The transverse-field Ising model on a 7-site fragment of the triangular lattice, at Γ = 1

With Pauli matrices on 7 sites, H = C − Γ Σ Xᵢ and C = Σ J ZᵢZⱼ over 7 bonds:
J = 2 on 2–5, 3–4
J = 1 on 1–2, 4–6, 6–7
J = −1 on 1–4, 5–7
Bound the lowest energy E₀.

Bounds are rounded outwards (lower ones down, upper ones up), and the values g(b) are rounded down before they are summed. Errors come from the printed bounds.

C is least, −9, in 2 configurations, such as {2,3,6} down. So −9 − 7×1 = −16 ≤ E₀ ≤ −9. Give each site half of its bonds' energy, of size at most ½Σ|J|. Xᵢ anticommutes with that, so E₀ ≥ −4×√(1² + 1²) − 2×√(1² + 1.5²) − √(1² + 2²) ≥ −11.499.

No off-diagonal element is positive, so E₀ ≥ min Hψ/ψ over configurations, for any ψ > 0 (Barta). Take ψ = r^(C/2) with r = 0.67. If flipping site i raises C by 2bᵢ, then Hψ/ψ = Σ g(bᵢ) with g(b) = −b/2 − 0.67ᵇ, which is at least −2.202 at b = 4, −1.801 at 3, −1.449 at 2, −1.17 at 1, −1 at 0, −0.993 at −1, −1.228 at −2, −1.825 at −3, −2.963 at −4. The worst configuration at each value of C:
C | configurations | down spins of the worst | Hψ/ψ
−9 | 2 | {2,3,6} | g(4) + 2g(3) + 4g(2) ≥ −11.6
−5 | 22 | {1,4,5} | g(4) + g(3) + 2g(2) + g(1) + g(0) + g(−2) ≥ −10.299
−3 | 10 | {3,6} | g(4) + 3g(2) + g(0) + g(−1) + g(−3) ≥ −10.367
−1 | 30 | {2,3,4,6} | 2g(3) + g(2) + 2g(0) + g(−2) + g(−4) ≥ −11.242
1 | 30 | {1,2,4,5} | g(4) + g(2) + 2g(0) + g(−2) + 2g(−3) ≥ −10.529
3 | 10 | {1,2} | g(3) + g(1) + g(0) + 3g(−2) + g(−4) ≥ −10.618
5 | 22 | {3,4,6} | g(2) + g(0) + g(−1) + 2g(−2) + g(−3) + g(−4) ≥ −10.686
9 | 2 | {1,2,5} | 4g(−2) + 2g(−3) + g(−4) ≥ −11.525
So Barta's bound is E₀ ≥ −11.6.

The eigenvector certifies −10.54536 ≤ E₀ ≤ −10.54535. It has mean X ≈ 0.48, and weight ≈ 0.65 on the 2 minima of C. Optimized Barta and Rayleigh bounds, with sizes counted after symmetry, and errors from that upper end relative to the 1.54535 that it gains below −9:
  log ψ ∝ C (1 parameter): −11.592 (68%) and −10.173 (24%)
  a weight per bond (7 parameters): −11.475 (60%) and −10.250 (19%)
  + ZᵢZⱼ at distance 2 (15 parameters): −10.808 (17%) and −10.486 (3.8%)
  + all ZᵢZⱼ (21 parameters): −10.680 (8.7%) and −10.521 (1.6%)
  + any function of each bᵢ (22 parameters): −10.649 (6.7%) and −10.526 (1.3%)
Minimizing ⟨H⟩ subject only to ⟨O†O⟩ ≥ 0 needs no enumeration. It gives −10.807 (17%; 70 moments) with O spanned by 1 and single Paulis, −10.807 (17%; 118 moments) with bond ZZ too and −10.559 (0.88%; 532 moments, 0.2 s) with all bond strings.

The two simple lower bounds at other fields, each retuned:
Γ | anticommutation ≥ | r | Barta ≥ | E₀ ≤
0.25 | −9.19 | 0.45 | −9.26 | −9.09
3 | −22.97 | 0.8515 | −22.99 | −22.08
10 | −70.63 | 0.9514 | −70.63 | −70.32